An electron around a charged core in a spherical shell with a Neumann wall: local-energy bounds

In effective atomic units, H = −½∇² − 1/r acts in the 3D continuum region 3 < r < 9, with ∂ψ/∂r = 0 at r = 3 and ψ = 0 at r = 9. Bound E, the lowest level with ℓ = 1, from both sides. Levels are counted within that sector.

Bounds, including intermediate ones, are rounded outwards (lower ones down, upper ones up). Gaps and shortfalls come from the printed numbers.

Since −1/r ≥ −1/3, and the lowest level without it is at least 0.1156, E ≥ −0.2178.

Put r = 3 + 6x and write the radial function as f(x)/r. On 0 < x < 1,
  Hf = [−(1 + 4x + 4x²)f″ − (16 + 48x)f]/(72 + 288x + 288x²).
The boundary conditions are f′(0) = 2f(0) and f(1) = 0. If f > 0 inside, E lies between the extremes of the local energy e = Hf/f (Barta). For e to stay finite, f needs f″(1) = 0.

Degree 3 allows:
  f = (1 − x)(2 + 6x − 3x²) = 2 + 4x − 9x² + 3x³,
  f′ = 4 − 18x + 9x²,
  f″ = −18 + 18x,
  (72 + 288x + 288x²)·Hf = −14 − 106x − 48x² + 312x³ − 144x⁴,
  e = (−7 − 60x − 84x² + 72x³)/(72 + 504x + 1044x² + 432x³ − 432x⁴).
Expand both polynomials in x^j(1 − x)^(4 − j):
j | numerator | denominator | ratio
0 | −7 | 72 | −0.0972
1 | −88 | 792 | −0.1111
2 | −306 | 2988 | −0.1024
3 | −304 | 4320 | −0.0704
4 | −79 | 1620 | −0.0488
The denominators are positive, so f has no other zero and e is a weighted mean of the ratios. Rows 1 and 4, rounded outwards, prove −0.1112 ≤ E ≤ −0.0487.

Degree 7 does better:
  f = (1 − x)(8 + 24x − 14x² − 18x³ + 31x⁴ − 18x⁵ + 4x⁶) = 8 + 16x − 38x² − 4x³ + 49x⁴ − 49x⁵ + 22x⁶ − 4x⁷,
  f′ = 16 − 76x − 12x² + 196x³ − 245x⁴ + 132x⁵ − 28x⁶,
  f″ = −76 − 24x + 588x² − 980x³ + 660x⁴ − 168x⁵,
  (72 + 288x + 288x²)·Hf = −52 − 312x − 348x² + 612x³ + 316x⁴ − 120x⁵ + 32x⁶ − 320x⁷ + 192x⁸,
  e = (−13 − 91x − 178x² − 25x³ + 54x⁴ + 24x⁵ + 32x⁶ − 48x⁷)/(144 + 1008x + 2052x² + 396x³ − 1746x⁴ + 612x⁵ + 1008x⁶ − 1008x⁷ + 288x⁸).
Expand both polynomials in x^j(1 − x)^(8 − j):
j | numerator | denominator | ratio
0 | −13 | 144 | −0.09028
1 | −195 | 2160 | −0.09028
2 | −1179 | 13140 | −0.08973
3 | −3732 | 41940 | −0.08898
4 | −6836 | 76374 | −0.08951
5 | −7483 | 81972 | −0.09129
6 | −4767 | 52308 | −0.09113
7 | −1630 | 18360 | −0.08878
8 | −245 | 2754 | −0.08896
Rows 5 and 7, rounded outwards, prove −0.09129 ≤ E ≤ −0.08877. Subdivision sharpens that to −0.09032 ≤ E ≤ −0.08895, with e least near x = 0.60.

The next level in the sector is Δ ≈ 0.298 higher. Polynomials fitted to flatten e about a numerical solution's energy, checked exactly, give:
degree | lower | upper | gap/Δ | seconds
5 | −0.095 | −0.083 | 0.040 | 0.008
7 | −0.09014 | −0.08977 | 0.0012 | 0.01
9 | −0.089958 | −0.089945 | 4.4e-5 | 0.02
11 | −0.0899524 | −0.0899507 | 5.7e-6 | 0.02
14 | −0.089951551 | −0.089951509 | 1.4e-7 | 0.02

At E ≈ −0.08995 the eigenfunction's series begins 1 + 2x − 4.76x² − 0.508x³ + 6.45x⁴ − 6.77x⁵, and f/8 begins 1 + 2x − 4.75x² − 0.5x³ + 6.13x⁴ − 6.13x⁵. The printed f of degree 7 has ⟨r⟩ ≈ 4.962, against 4.962 for the eigenfunction (both uncertified). Its bounds are 0.0046 Δ apart, while its mean energy is only 1.5e-7 Δ above E (from unrounded values). The comparison bound falls short of the best upper bound by 0.43 Δ (potential's minimum).

Local-energy bounds on the lowest level at four values of ℓ:
ℓ | lower | upper
0 | −0.13988 | −0.13987
1 | −0.08996 | −0.08995
2 | 0.00094 | 0.00095
3 | 0.11703 | 0.11704
So E lies above the lowest level of ℓ = 0, and below every level of ℓ = 2 and 3.